Searching for the best lower bound from a fixed number of operators: 4 electrons in 4 orbitals of dimethylzinc with its Zn–C3 bond stretched to 4.10 Å

Dimethylzinc (C₂H₆Zn, SMILES C[Zn]C, with its heavy atoms numbered from the left), with its Zn–C3 bond stretched from 2.04 to 4.10 Å. Bond lengths in Å: C1–Zn 2.04; C3–H9 1.09. We keep 4 electrons in 4 localized RHF/def2-SVP orbitals, and freeze the other 44. Filled in the mean field: 1 = σ(C3–H9), 2 = σ(Zn–C3). Empty: 3 = σ*(C1–Zn–C3), 4 = σ*(C3–H9).

Let a_p and b_p remove an up and a down electron from orbital p, and E_pq = a_p†a_q + b_p†b_q. Then H = Σ h_pq E_pq + ½ Σ (pq|rs) (E_pq E_rs − δ_qr E_ps) is defined by these rounded integrals, with h_pq = h_qp and (pq|rs) = (qp|rs) = (rs|pq). Any others are set to zero. That can drop small repulsion integrals, apart from their mean field, which we add to h. With that and the rounding, this H is only a model of the active space. Energies are in millihartree.
h11 = −1930, h22 = −1215, h33 = −731, h44 = −1065, h12 = −102, h13 = 17, h14 = −108, h23 = −325, h24 = −46, h34 = −14
(11|11) = 691, (11|22) = 319, (11|33) = 208, (11|44) = 629, (22|22) = 345, (22|33) = 246, (22|44) = 322, (33|33) = 286, (33|44) = 210, (44|44) = 626
(12|12) = 18, (13|13) = 10, (14|14) = 150, (23|23) = 93, (24|24) = 16, (34|34) = 9
(11|12) = 18, (11|13) = −20, (11|14) = −2, (11|23) = 126, (11|24) = 28, (11|34) = 5, (22|12) = 21, (22|13) = 8, (22|14) = 61, (22|23) = 84, (22|24) = 4, (22|34) = −2, (33|12) = 7, (33|13) = 7, (33|14) = 35, (44|12) = 14, (44|13) = −19, (44|14) = −4, (44|23) = 130, (44|24) = 20
(12|13) = 12, (12|14) = 13, (12|23) = 13, (12|24) = 12, (12|34) = 9, (13|14) = 6, (13|23) = −2, (13|24) = 7, (13|34) = 7, (14|23) = 38, (14|24) = −5, (14|34) = −10, (23|24) = 3, (23|34) = −2, (24|34) = 11

E₀ is the lowest energy of this finite-basis H for 4 electrons with total spin 0. ⟨H⟩ is linear in the moments γ_pq = ⟨E_pq⟩ and Γ(pq|rs) = ⟨E_pq E_rs⟩ − δ_qr γ_ps, the spin-free one- and two-electron reduced density matrices (RDMs). As H is real, we can take the state to be real, with γ_pq = γ_qp and Γ(pq|rs) = Γ(rs|pq) = Γ(qp|sr). Minimizing ⟨H⟩ over all values of the moments that meet a chosen set of necessary conditions is a semidefinite program, and gives a lower bound (the variational 2-RDM method, or bootstrap).

Our operators are the excitations E_pq, the triplet excitations M_pq = √6 b_p†a_q, the singlet pairs S_pq = b_q a_p + b_p a_q, the triplet pairs T_pq = √6 a_q a_p, the hole pairs S† and T†, and c_p = √2 a_p and c†. The square roots only clear fractions. Averaging a state over all directions of its spin leaves γ and Γ unchanged, so we always do so, for trial states too. Then γ and Γ determine the averages of our operators' products. Normal ordering gives
⟨E_pq†E_rs⟩ = δ_pr γ_qs + Γ(qp|rs)
⟨M_pq†M_rs⟩ = 3δ_pr γ_qs − Γ(qp|rs) − 2Γ(qs|rp)
⟨S_pq†S_rs⟩ = Γ(pr|qs) + Γ(ps|qr)
For holes, add 2δ_pq w_rs + 2δ_rs w_pq − δ_ps w_rq − δ_rq w_ps to each Γ(pq|rs), where w = δ − γ.

The N-representability conditions that we impose are:
- Sum rules, two for the number of electrons and one for the total spin: Σ γ_pp = 4, Σ_r Γ(pq|rr) = 3γ_pq and Σ_r Γ(pr|rq) = 0.
- Box bounds: 0 ≤ γ_pp ≤ 2, 0 ≤ Γ(pp|qq) ≤ 4, and any other γ is within ±1 and Γ within ±2.
- ⟨A†A⟩ ≥ 0 for each single operator A above.
- The square O†O has ⟨O†O⟩ ≥ 0 for every real combination O of the operators in a chosen basis, so that their moment matrix ⟨A†B⟩ is positive semidefinite. It has a block for each type of operator, and the constant 1 counts as type E. Complete blocks give the P (S, T), Q (S†, T†) and G (E, M) conditions.

This H is small enough to diagonalize, so we do that first. To make a trial state, we take the main kets of the exact lowest state, and optimize and round their amplitudes. This trial state, which we don't normalize, gives an upper bound. In its kets, pq creates the singlet pair a_p†b_q† + a_q†b_p†, and pp creates a_p†b_p†.
ψ = 500|11 22⟩ − 103|11 33⟩ − 44|22 44⟩ − 30|11 23⟩ + 10|33 44⟩ − 9|12 33⟩ − 8|14 23⟩ + 6|12 34⟩ − 4|11 44⟩ − 3|12 44⟩ − 3|14 33⟩ − 3|22 33⟩ + 3|23 44⟩ + 2|14 22⟩ − 2|22 34⟩
Its energy is U ≈ −4049.664, and its correlation energy, counted from its first ket, is 36. The orbitals hold 1.98, 1.91, 0.09 and 0.02 electrons. By the gap we mean U minus the lower bound, and by a gain or loss a rise or fall of the lower bound. We also solve with complete blocks beforehand, and use that bound and E₀ to judge our progress and decide when to stop.

We start with the operators that act only within orbitals {1, 4} or {2, 3}:
Complete blocks: c, c†
Block E: 1, E11, E14, E22, E23, E32, E33, E41, E44
Block M: M11, M14, M22, M23, M32, M33, M41, M44
Block S: all but S12, S13, S24 and S34
Block S†: all but S12†, S13†, S24† and S34†
Block T: T14, T23
Block T†: T14†, T23†
The bound is then −4965.

We may add 9 operators, and want the smallest gap. We first choose them greedily. At each step we look for single operators or small groups that would rule out the current minimizer, and shortlist them, mainly by cheap estimates that use ψ. We try each candidate by solving again, and keep the one that raises the bound most per operator. Those that we show or work through are picked afterwards: the winner, and a sample that favours large gains and violations. Choices are made before rounding, and ties or very near ties are broken arbitrarily. Gains, losses and computed bounds follow from the rounded gaps, so a very small gain or loss shows as zero. Moments, matrix entries, weights and other diagnostics are each rounded from unrounded values, so they can disagree in the last digits, or show as zero when small. Numbers are computed in floating point unless they are called proved. Proved bounds are rounded outwards, and the windows between them come from the printed numbers, as do percentages. By the minimizer we mean the optimal moments, taken near their analytic centre if they aren't unique.

The dual solution is a certificate: it writes ⟨H⟩ as the bound plus nonnegative terms, such as weighted squares. A term's slack is its value in ψ, so the slacks add up to the gap and show where the bound, or ψ, falls short. In a tight certificate, an operator's square can therefore have a large weight only if the operator nearly annihilates ψ. A certificate's split into squares isn't unique, so squares that we quote in different places can come from different splits.

Step 1. The gap is 915. We try 35 candidates, and show 11.
(a) The minimizer has Γ(24|44) = −2 (0.00 in ψ; coefficient 40 in ⟨H⟩, counting every term with this moment) and Γ(12|41) = −2 (0.00 in ψ; coefficient 26 in ⟨H⟩). For A = M24, B = M11 and C = M44,
⟨A†A⟩ = 3γ44 − 2Γ(22|44) − Γ(24|42) = 0.00
⟨A†B⟩ = −Γ(11|24) − 2Γ(12|41) = 6, ⟨B†B⟩ = 3γ11 − 3Γ(11|11) = 0.00
⟨A†C⟩ = −3Γ(24|44) = 6, ⟨B†C⟩ = −Γ(11|44) − 2Γ(14|41) = 0.00, ⟨C†C⟩ = 3γ44 − 3Γ(44|44) = 0.00
So O = A − 0.7B − 0.7C has ⟨O†O⟩ = −17, against less than 0.1 in ψ.
Adding M24 would constrain Γ(24|33), Γ(11|24), Γ(22|24), Γ(12|41) and 7 more, whose box-bound terms have slack 59 + 53 + 50 + 46 + 98 = 306. It gains 223.
(b) The minimizer has Γ(12|22) = −2 (0.00 in ψ; coefficient 42 in ⟨H⟩) and Γ(14|42) = 2 (0.00 in ψ; coefficient −10 in ⟨H⟩). For A = M12, B = M22 and C = M44,
⟨A†A⟩ = 3γ22 − 2Γ(11|22) − Γ(12|21) = 0.08
⟨A†B⟩ = −3Γ(12|22) = 6, ⟨B†B⟩ = 3γ22 − 3Γ(22|22) = 0.03
⟨A†C⟩ = −Γ(12|44) − 2Γ(14|42) = −6, ⟨B†C⟩ = −Γ(22|44) − 2Γ(24|42) = 0.00, ⟨C†C⟩ = 3γ44 − 3Γ(44|44) = 0.00
So O = A − 0.7B + 0.7C has ⟨O†O⟩ = −17, against 0.1 in ψ.
Adding M12 would constrain Γ(11|24), Γ(12|32), Γ(12|14), Γ(12|33) and 6 more, whose box-bound terms have slack 53 + 52 + 52 + 52 + 197 = 406. It gains 425.
(c) The minimizer has Γ(13|41) = −2 (0.00 in ψ; coefficient 12 in ⟨H⟩) and Γ(11|34) = −2 (0.00 in ψ; coefficient 10 in ⟨H⟩). For A = S13† and B = S14†,
⟨A†A⟩ = 2 − γ11 − γ33 + Γ(11|33) + Γ(13|31) = 0.03
⟨A†B⟩ = −γ34 + Γ(11|34) + Γ(13|41) = −4.05, ⟨B†B⟩ = 2 − γ11 − γ44 + Γ(11|44) + Γ(14|41) = 0.00
So O = A + B has ⟨O†O⟩ = −8.1, against 0.02 in ψ.
Adding S13† would constrain Γ(11|13), Γ(12|32), Γ(12|33), Γ(13|33) and 3 more, whose box-bound terms have slack 61 + 52 + 52 + 47 + 81 = 293. It gains 275.
Gains from other candidates: E12 → 334; E13, E24 and E31 → 531; E31 → 258; M13 → 370; M21 → 392; M34 → 264; S13 → 271; S12† → 370.
We keep M12, which moves an electron from σ(Zn–C3) to σ(C3–H9) and flips its spin. Since M12 puts an electron into the nearly full σ(C3–H9), it nearly annihilates ψ, and its square averages to only 0.046 there. The new certificate has M12 in the square of M12 − 0.17 M32 − 0.16 M14 − 0.06 M23 + …, with weight 79, and its cross terms with M12 supply 49 of the coefficient 56 of Γ(11|24) in ⟨H⟩.

Step 2. The gap is 490. We try 32 candidates, and show 12.
Terms with most slack, taking at most one from each block: 53(2 + Γ(13|33)) has 107; 32(2 + Γ(24|44)) has 64.
(a) The minimizer has Γ(11|34) = −2 (0.00 in ψ; coefficient 10 in ⟨H⟩) and Γ(13|41) = −2 (0.00 in ψ; coefficient 12 in ⟨H⟩). For A = M13 and B = M14,
⟨A†A⟩ = 3γ33 − 2Γ(11|33) − Γ(13|31) = 0
⟨A†B⟩ = 3γ34 − 2Γ(11|34) − Γ(13|41) = 6.25, ⟨B†B⟩ = 3γ44 − 2Γ(11|44) − Γ(14|41) = 0.26
So O = A − B has ⟨O†O⟩ = −12, against 0.1 in ψ.
Adding M13 would constrain Γ(13|33), Γ(14|43), Γ(12|33), Γ(11|34) and 5 more, whose box-bound terms have slack 107 + 37 + 34 + 28 + 47 = 253. It gains 270.
(b) The minimizer has Γ(13|41) = −2 (0.00 in ψ; coefficient 12 in ⟨H⟩), γ33 = 0.15, γ34 = 0.08, γ44 = 0.09, Γ(13|31) = −0.14 and Γ(14|41) = 0.00. For O = E13 + E14,
⟨O†O⟩ = [γ33 + Γ(13|31)] + [γ44 + Γ(14|41)] + 2[γ34 + Γ(13|41)] = 0.01 + 0.09 − 3.84 = −3.74, against 0.02 in ψ.
Adding E13 would constrain Γ(13|33), Γ(13|14), Γ(13|41), Γ(13|23) and Γ(11|13), whose box-bound terms have slack 107 + 24 + 13 + 8 + 1 = 153. It gains 194.
Gains from other candidates: E24 → 151; M31 → 211; M34 → 129; M43 → 100; S13 → 216; S34 → 140; S13† → 238; T12 → 11; T24 → 33; T12† → 1.
We keep M13, which moves an electron from σ*(C1–Zn–C3) to σ(C3–H9) and flips its spin. Since M13 puts an electron into the nearly full σ(C3–H9), it nearly annihilates ψ, and its square averages to only 0.0092 there. The new certificate has M13 in the square of M13 − 0.22 M33 − 0.12 M22 + 0.1 M23 + …, with weight 54, and its cross terms with M13 supply 25 of the coefficient 26 of Γ(12|23) in ⟨H⟩.

Step 3. The gap is 219.5. We try 30 candidates, and show 9.
Slack in each block or other part of the certificate, leaving out any that rounds to zero: box bounds 172, E 5, M 23, S 3, c 2, c† 15.
Terms with most slack: 32(2 + Γ(24|44)) has 64; 20(2 − Γ(14|34)) has 40.
(a) The minimizer has Γ(23|42) = −2 (0.00 in ψ; coefficient 6 in ⟨H⟩) and Γ(24|33) = 2 (0.00 in ψ; coefficient 0 in ⟨H⟩). For A = M43, B = M22 and C = M23,
⟨A†A⟩ = 3γ33 − 2Γ(33|44) − Γ(34|43) = 0.39
⟨A†B⟩ = −Γ(22|34) − 2Γ(23|42) = 6, ⟨B†B⟩ = 3γ22 − 3Γ(22|22) = 0.06
⟨A†C⟩ = −Γ(23|34) − 2Γ(24|33) = −6, ⟨B†C⟩ = 3γ23 − 3Γ(22|23) = 0.14, ⟨C†C⟩ = 3γ33 − 2Γ(22|33) − Γ(23|32) = 0.35
So O = A − 0.7B + 0.7C has ⟨O†O⟩ = −16, against 0.3 in ψ.
Adding M43 would constrain Γ(14|34), Γ(24|33), Γ(23|34), Γ(23|43) and 2 more, whose box-bound terms have slack 40 + 13 + 11 + 8 + 4 = 76. It gains 71.7.
(b) The minimizer has Γ(22|34) = −2 (0.00 in ψ; coefficient −4 in ⟨H⟩) and Γ(23|42) = −2 (0.00 in ψ; coefficient 6 in ⟨H⟩). For A = M23 and B = M24,
⟨A†A⟩ = 3γ33 − 2Γ(22|33) − Γ(23|32) = 0.35
⟨A†B⟩ = 3γ34 − 2Γ(22|34) − Γ(23|42) = 6.23, ⟨B†B⟩ = 3γ44 − 2Γ(22|44) − Γ(24|42) = 0
So O = A − B has ⟨O†O⟩ = −12, against 0.3 in ψ.
Adding M24 would constrain Γ(24|44), Γ(14|24), Γ(24|33), Γ(23|24) and 3 more, whose box-bound terms have slack 64 + 20 + 13 + 12 + 15 = 124. It gains 124.1.
Gains from other candidates: E24 → 122.4; E42 → 87.8; E43 → 60.9; M31 → 8.0; S13 → 42.4; S24 → 97.1; S34† → 40.5.
We keep M24, which moves an electron from σ*(C3–H9) to σ(Zn–C3) and flips its spin. The new certificate has M24 in the square of M24 − 0.71 M13 + 0.37 M14 + 0.05 M41 + …, with weight 32, and its cross terms with M24 supply all of the coefficient −10 of Γ(14|24) in ⟨H⟩.

In tables, O combines the new operators, and perhaps some already in the basis, so that its square has a negative average at the minimizer.

Step 4. The gap is 95.4. We try 29 candidates, and show 10.
The off-diagonal moments that lower the minimizer's energy most, relative to ψ, are Γ(13|44) = 1.36 (0.00 in ψ; coefficient −38 in ⟨H⟩), Γ(14|34) = 2 (0.00 in ψ; coefficient −20 in ⟨H⟩), Γ(11|24) = −0.67 (0.00 in ψ; coefficient 56 in ⟨H⟩) and Γ(14|14) = −0.33 (−0.17 in ψ; coefficient 150 in ⟨H⟩).
The minimizer has Γ(14|34) = 2 (0.00 in ψ; coefficient −20 in ⟨H⟩), γ33 = 0.12, γ44 = 0.07, Γ(14|41) = 0.00 and Γ(34|43) = −0.01. For O = E14 − E43,
⟨O†O⟩ = [γ44 + Γ(14|41)] + [γ33 + Γ(34|43)] − 2Γ(14|34) = 0.07 + 0.11 − 4.00 = −3.82, against 0.11 in ψ.
Adding E43 would constrain Γ(14|34) and Γ(23|43), whose box-bound terms have slack 40 + 8 = 48. It gains 48.2.
Other candidates:
add | O | ⟨O†O⟩ | in ψ | gain
E21 | E21 − E23 | −1.2 | 0.19 | 32.8
E34 | E23 − E34 | −3.8 | 0.12 | 74.4
M21 | M21 − M23 | −3.4 | 0.52 | 36.6
M34 | M23 + M34 | −12 | 0.3 | 78.8
M43 | M14 + M43 | −11 | 0.3 | 51.9
S13 | S13 − S44 | −7.7 | 0.12 | 45.3
S24 | S24 − S33 | −7.7 | 0.18 | 12.7
S13† | S13† − 0.6 S44† | −3.3 | 1.4 | 63.3
T12 | T14 + 0.2 T12 | −0.18 | 0.23 | 5.1
We keep M34, which moves an electron from σ*(C3–H9) to σ*(C1–Zn–C3) and flips its spin.

If a square averages to −v at the minimizer, forcing it up to zero should raise the bound by about kv²/2, where k is its stiffness. A new operator often gains more than that, since it allows other squares too. One extra solve gives the stiffness of every square: 1/k = gᵀ(∇²Φ)⁻¹g, where g is the gradient of that average with respect to the independent moments, and Φ = −μ Σ log det is the interior-point solver's barrier, summed over the blocks and scalar inequalities, at the central path's point with μ = gap/200. These estimates can be a poor guide, so we leave them out at steps where box bounds account for much of the gap, and out of a step's table, or its set of worked examples, if that has an estimate far above the gap.

Step 5. The gap is 16.64. We try 33 candidates, and show 11.
Slack by part: E 2.4, M 12.5, S 1.1, S† 0.6.
Terms with most slack: the square of M12 − 0.74 M34 − 0.49 M24 − 0.3 M33 + … with weight 36 has 8.2; the square of E14 − 0.54 E33 − 0.45 E22 + 1.07 + … with weight 252 has 2.2.
(a) The minimizer has Γ(12|14) = −0.15 (0.00 in ψ; coefficient 26 in ⟨H⟩), γ11 = 1.96, γ44 = 0.04, Γ(11|22) = 3.74, Γ(11|44) = 0.00, Γ(12|21) = −1.87 and Γ(14|41) = 0.00. For O = M14 − 0.8 M21,
⟨O†O⟩ = [3γ44 − 2Γ(11|44) − Γ(14|41)] + 0.64[3γ11 − 2Γ(11|22) − Γ(12|21)] + 4.8Γ(12|14) = 0.12 + 0.17 − 0.72 = −0.43, against 0.21 in ψ.
Adding M21 would give the enlarged matrix the lowest eigenvalue −0.40, whose eigenvector's square has stiffness 46, which suggests a gain of 3.7. It gains 5.62.
(b) The minimizer has Γ(14|34) = 0.16 (0.00 in ψ; coefficient −20 in ⟨H⟩), γ33 = 0.11, Γ(33|44) = 0.04 and Γ(34|43) = −0.02. For O = M14 + 0.8 M43,
⟨O†O⟩ = [3γ44 − 2Γ(11|44) − Γ(14|41)] + 0.64[3γ33 − 2Γ(33|44) − Γ(34|43)] − 4.8Γ(14|34) = 0.12 + 0.17 − 0.77 = −0.48, against 0.22 in ψ.
Adding M43 would give eigenvalue −0.35 and stiffness 31, so we expect 1.9. It gains 2.87.
(c) The minimizer has Γ(11|24) = −0.12 (0.00 in ψ; coefficient 56 in ⟨H⟩) and Γ(24|33) = 0.05 (0.00 in ψ; coefficient 0 in ⟨H⟩). For A = E24, B = E33, C = E11 and D = E22,
⟨A†A⟩ = γ44 + Γ(24|42) = 0.023
⟨A†B⟩ = Γ(24|33) = 0.051, ⟨B†B⟩ = γ33 + Γ(33|33) = 0.21
⟨A†C⟩ = Γ(11|24) = −0.119, ⟨B†C⟩ = Γ(11|33) = 0.182, ⟨C†C⟩ = γ11 + Γ(11|11) = 3.91
⟨A†D⟩ = γ24 + Γ(22|24) = −0.075, ⟨B†D⟩ = Γ(22|33) = 0.011, ⟨C†D⟩ = Γ(11|22) = 3.736, ⟨D†D⟩ = γ22 + Γ(22|22) = 3.77
So O = A − 0.6B + 0.5C − 0.5D has ⟨O†O⟩ = −0.057, against 0.012 in ψ.
Adding E24 would give eigenvalue −0.052 and stiffness 1300, so we expect 1.8. It gains 2.21.
Gains from other candidates: E12 → 2.33; E21 → 4.23; E43 → 2.22; S13 → 2.93; S12† → 3.54; S13† → 3.20; S24† → 3.86; T13 → 2.18.
We keep M21, which moves an electron from σ(C3–H9) to σ(Zn–C3) and flips its spin.

Steps 6 to 9, showing only what we keep:
step | gap | add | O | ⟨O†O⟩ | in ψ | gain
6 | 11.02 | M43 | M14 + 0.8 M43 | −0.69 | 0.22 | 4.19
7 | 6.83 | S12 | S44 + 0.1 S11 − 0.1 S12 | −0.019 | 0.015 | 1.53
8 | 5.30 | E31 | E14 − 0.3 E23 + 0.1 E31 + 0.1 E41 | −0.014 | 0.020 | 1.15
9 | 4.15 | E42 | E11 − E22 − E33 + E44 + 0.1 E42 | −0.015 | 0.023 | 0.74

With 9 operators added, the bound is −4053.07 and the gap is 3.41.

Later choices can make earlier ones redundant, so we next try swaps. We take out each of the added operators in turn, try up to 20 likely others in its place, and list the best of them. For up to seven rounds we make the best swap, unless it gains very little. After the first round, a table may show only the best swap and a random sample of the others.

Swap 1. The gap is 3.41.
take out | gap without it | put in | gap then
E31 | 4.79 | M31 | 3.57
E42 | 4.15 | M42 | 3.45
M12 | 9.45 | E12 | 5.05
M13 | 39.5 | E13 | 6.51
M21 | 9.65 | E21 | 4.10
M24 | 17.02 | S24 | 4.02
M34 | 5.20 | E34 | 3.89
M43 | 8.04 | E43 | 3.63
S12 | 3.77 | E21 | 3.16
Without S12, the minimizer has γ33 = 0.103 (0.091 in ψ) and Γ(12|33) = 0.041 (0.014 in ψ; coefficient 14 in ⟨H⟩). For A = E33, B = E22, C = E21 and D = 1,
⟨A†A⟩ = γ33 + Γ(33|33) = 0.1944
⟨A†B⟩ = Γ(22|33) = 0.0122, ⟨B†B⟩ = γ22 + Γ(22|22) = 3.7820
⟨A†C⟩ = Γ(12|33) = 0.0413, ⟨B†C⟩ = γ12 + Γ(12|22) = 0.0270, ⟨C†C⟩ = γ11 + Γ(12|21) = 0.098
⟨A†D⟩ = γ33 = 0.1031, ⟨B†D⟩ = γ22 = 1.8971, ⟨C†D⟩ = γ12 = 0.0208, ⟨D†D⟩ = 1
So O = A + 0.95B − 0.3C − 1.9D has ⟨O†O⟩ = −0.0071, against 0.0053 in ψ.
We swap S12 for E21.

Swap 2. The gap is 3.16.
Slack by part: E 0.75, M 1.89, S 0.21, S† 0.29, T 0.01, T† 0.01.
Terms with most slack: the square of M14 − 0.24 M11 − 0.18 M12 + 0.15 M34 + … with weight 76 has 1.0; the square of E14 + 0.73 E33 + 0.73 E22 − 1.42 + … with weight 289 has 0.5.
take out | gap without it | put in | gap then
E21 | 3.77 | T13 | 3.28
E42 | 5.25 | M42 | 3.33
M12 | 6.35 | E12 | 3.13
M21 | 4.85 | E12 | 3.00
M34 | 4.50 | E34 | 3.15
Without M21, the minimizer has Γ(11|12) = 0.05 (0.01 in ψ; coefficient 36 in ⟨H⟩) and γ12 = 0.039 (0.008 in ψ; coefficient −204 in ⟨H⟩). For A = E12, B = E11, C = E22 and D = E44,
⟨A†A⟩ = γ22 + Γ(12|21) = 0.012
⟨A†B⟩ = γ12 + Γ(11|12) = 0.087, ⟨B†B⟩ = γ11 + Γ(11|11) = 3.94
⟨A†C⟩ = Γ(12|22) = 0.005, ⟨B†C⟩ = Γ(11|22) = 3.771, ⟨C†C⟩ = γ22 + Γ(22|22) = 3.79
⟨A†D⟩ = Γ(12|44) = 0.020, ⟨B†D⟩ = Γ(11|44) = 0.003, ⟨C†D⟩ = Γ(22|44) = 0.028, ⟨D†D⟩ = γ44 + Γ(44|44) = 0.05
So O = A − 0.4B + 0.4C − 0.4D has ⟨O†O⟩ = −0.040, against 0.034 in ψ.
We swap M21 for E12.

Swap 3. The gap is 3.00.
take out | gap without it | put in | gap then
E12 | 4.85 | M21 | 3.16
E21 | 7.64 | M21 | 3.63
E42 | 4.35 | M42 | 2.912
M12 | 3.77 | E24 | 2.880
M13 | 14.30 | E13 | 3.38
M43 | 7.92 | E43 | 2.838
Without M43, the minimizer has Γ(14|34) = 0.22 (0.00 in ψ; coefficient −20 in ⟨H⟩), γ33 = 0.11, γ44 = 0.03, Γ(14|41) = 0.00 and Γ(34|43) = 0.00. For O = E14 − 0.8 E43,
⟨O†O⟩ = [γ44 + Γ(14|41)] + 0.64[γ33 + Γ(34|43)] − 1.6Γ(14|34) = 0.03 + 0.07 − 0.35 = −0.25, against 0.079 in ψ.
We swap M43 for E43.

Swap 4. The gap is 2.838.
Off the diagonal, the energy is lowered most by Γ(11|24) = −0.030 (0.000 in ψ; coefficient 56 in ⟨H⟩), Γ(11|23) = −0.185 (−0.179 in ψ; coefficient 252 in ⟨H⟩), Γ(14|23) = −0.097 (−0.083 in ψ; coefficient 76 in ⟨H⟩) and Γ(22|23) = −0.120 (−0.114 in ψ; coefficient 168 in ⟨H⟩).
take out | gap without it | put in | gap then
E21 | 6.83 | M21 | 3.21
E31 | 4.48 | E34 | 2.820
E42 | 3.88 | E34 | 2.426
M12 | 3.15 | E34 | 2.568
M34 | 4.85 | E34 | 2.324
Without M34, the minimizer has Γ(14|43) = −0.058 (0.00 in ψ; coefficient −20 in ⟨H⟩), γ34 = 0.05 (0.00 in ψ; coefficient −28 in ⟨H⟩), Γ(33|34) = 0.05 (0.00 in ψ; coefficient 0 in ⟨H⟩), γ33 = 0.12, γ44 = 0.023, Γ(14|33) = 0.01, Γ(14|41) = 0.00, Γ(33|33) = 0.10 and Γ(34|43) = 0.000. For O = E34 + 0.8 E14 − 0.4 E33,
⟨O†O⟩ = [γ44 + Γ(34|43)] + 0.64[γ44 + Γ(14|41)] + 0.16[γ33 + Γ(33|33)] + 1.6Γ(14|43) − 0.8[γ34 + Γ(33|34)] − 0.64Γ(14|33) = 0.023 + 0.015 + 0.035 − 0.093 − 0.080 − 0.006 = −0.106, against 0.055 in ψ.
We swap M34 for E34.

Swap 5. The gap is 2.324.
Terms with most slack: the square of E14 − 0.54 E23 − 0.37 E12 − 0.45 + … with weight 89 has 0.6; the square of M22 + 0.87 M33 + 0.45 M11 − 0.4 M13 + … with weight 70 has 0.41.
take out | gap without it | put in | gap then
E12 | 4.25 | M21 | 2.825
E21 | 6.74 | M21 | 3.26
E34 | 4.85 | M34 | 2.838
M12 | 3.12 | E24 | 2.170
M24 | 8.68 | E24 | 2.398
Without M12, the minimizer has Γ(23|42) = −0.031 (0.001 in ψ; coefficient 6 in ⟨H⟩), γ22 = 1.90, γ33 = 0.102, γ34 = 0.000, γ44 = 0.022, Γ(23|23) = −0.40, Γ(23|24) = −0.038, Γ(23|32) = 0.009 and Γ(24|42) = −0.016. For O = E24 + 0.8 E23 + 0.2 E32,
⟨O†O⟩ = [γ44 + Γ(24|42)] + 0.64[γ33 + Γ(23|32)] + 0.04[γ22 + Γ(23|32)] + 1.6[γ34 + Γ(23|42)] + 0.4Γ(23|24) + 0.32Γ(23|23) = 0.006 + 0.071 + 0.076 − 0.050 − 0.015 − 0.128 = −0.040, against 0.015 in ψ.
We swap M12 for E24.

Swap 6. The gap is 2.170.
Slack by part: E 1.24, M 0.68, S 0.16, S† 0.07, T 0.01, T† 0.01.
take out | gap without it | put in | gap then
E24 | 3.12 | M12 | 2.324
E31 | 3.68 | M31 | 2.316
E43 | 6.37 | S13 | 2.730
M13 | 13.82 | E13 | 1.817
M24 | 2.542 | E13 | 1.971
Without M13, the minimizer has Γ(13|33) = −0.33 (0.00 in ψ; coefficient 14 in ⟨H⟩), Γ(11|13) = 0.56 (0.00 in ψ; coefficient −40 in ⟨H⟩), γ11 = 1.97, γ13 = 0.25, γ33 = 0.10, Γ(11|11) = 1.96, Γ(11|33) = 0.18, Γ(13|31) = −0.09 and Γ(33|33) = 0.08. For O = E13 + 0.7 E33 − 0.2 E11,
⟨O†O⟩ = [γ33 + Γ(13|31)] + 0.49[γ33 + Γ(33|33)] + 0.04[γ11 + Γ(11|11)] + 1.4Γ(13|33) − 0.4[γ13 + Γ(11|13)] − 0.28Γ(11|33) = 0.01 + 0.09 + 0.16 − 0.46 − 0.32 − 0.05 = −0.57, against 0.19 in ψ.
We swap M13 for E13.

Swap 7. The gap is 1.817.
take out | gap without it | put in | gap then
E12 | 9.54 | M12 | 3.36
E13 | 13.82 | M13 | 2.170
E24 | 3.23 | M21 | 2.466
E43 | 4.95 | S13 | 2.635
M24 | 2.147 | S34 | 1.781
Without M24, the minimizer has Γ(33|34) = −0.029 (−0.001 in ψ; coefficient 0 in ⟨H⟩), Γ(22|22) = 1.89, Γ(23|23) = −0.41, Γ(23|24) = −0.03, Γ(33|33) = 0.088, Γ(33|44) = 0.01 and Γ(34|43) = 0.00. For O = S33 + S34 + 0.2 S22,
⟨O†O⟩ = 2Γ(33|33) + [Γ(33|44) + Γ(34|43)] + 0.08Γ(22|22) + 4Γ(33|34) + 0.8Γ(23|23) + 0.8Γ(23|24) = 0.176 + 0.010 + 0.151 − 0.116 − 0.328 − 0.024 = −0.131, against 0.002 in ψ.
We swap M24 for S34.

A greedy search favours the blocks that it has already opened. So for each block that lacks more than 4 operators at the start, we also try filling it first, and using the others only once it stops gaining. In both stages we undo any last steps that gain little per operator. These are the operators picked, with the gap after each:
Block E first: E12 → 581; E13 → 311; E24 → 98.3; E34 → 11.49; E21 → 6.30; E43 → 3.87; E31 → 2.818; E42 → 2.147; S34 → 1.781.
Block M first: M12 → 490; M13 → 219.5; M24 → 95.4; M34 → 16.64; M21 → 11.02; M43 → 6.83; M31 → 5.40; M42 → 3.59; E21 → 3.09.
We also try a beam search, with a tighter shortlist. It extends each basis by only its most promising candidates, and keeps the best four such bases of each size, counting those with equal gaps as one. It picks these, with the gap after each: M12 → 490; M13 → 219.5; M24 → 95.4; E34 → 20.97; E21 → 11.70; S13 → 7.32; E12 → 4.47; E31 → 3.67; M42 → 2.794.

We can also work downwards, by completing blocks and then repeatedly dropping the new operators that the certificate needs least, until few enough are left:
blocks completed | new operators | gap with them all | left after pruning | gap
all | 32 | 1.003 | E12, E21, E24, E31, E42, E43, M13, S12, S34 | 3.58

The best choice that we kept is E12, E13, E21, E24, E31, E34, E42, E43 and S34, with a gap of 1.781 against the greedy 3.41. It has 2 operators in common with the greedy choice.

Completing every block, which gives all of P, Q and G, would leave a gap of 1.003. Adding the T1 and T2 conditions as well, ⟨O†O + OO†⟩ ≥ 0 for every cubic O, would leave 0.119.

The sum-of-squares certificate for the conditions that we chose, rounded to rational numbers and verified in exact arithmetic, proves E₀ ≥ −4051.445. These are some of its main squares:
weight | operator | slack
451 | E14 − 0.13 E33 + 0.09 E41 + 0.2 + … | 0.21
306 | E33 + 0.96 E22 − 0.27 E23 − 1.88 + … | 0.40
97 | M14 − 0.48 M22 − 0.46 M33 − 0.09 M41 + … | 0.15
68 | E23 + 0.35 E12 + 0.21 E32 + 0.2 E22 + … | 0.24
27 | M23 + 0.52 M33 − 0.18 M32 + 0.06 M11 + … | 0.09
15 | S22† + 0.7 S23† + 0.68 S11† + 0.51 S14† + … | 0.04
To see why E14 and E41 go together, note that E14|22 44⟩ = E41|11 22⟩. These kets have amplitudes −44 and 500 in ψ, so they cancel in E14 + 0.088 E41. Its square averages to 0.0040 in ψ, against 0.019 for E14 alone.
The sum E22 + E33 counts the electrons in σ(Zn–C3) and σ*(C1–Zn–C3) together, and that number fluctuates much less than its parts: its variance is 0.0011 in ψ, against 0.17 for E33 alone.
The sum M22 + M33 is √6 times the spin-lowering operator of σ(Zn–C3) and σ*(C1–Zn–C3) together, whose spins largely cancel: its square averages to 0.0054 in ψ, against 0.029 for M22 alone.

With the trial state, we have proved −4051.445 ≤ E₀ ≤ −4049.664, a window of 1.781, or 4.9% of ψ's correlation energy. Our earlier diagonalization gave E₀ ≈ −4049.783, so the lower bound is off by 1.662 and the upper by 0.119.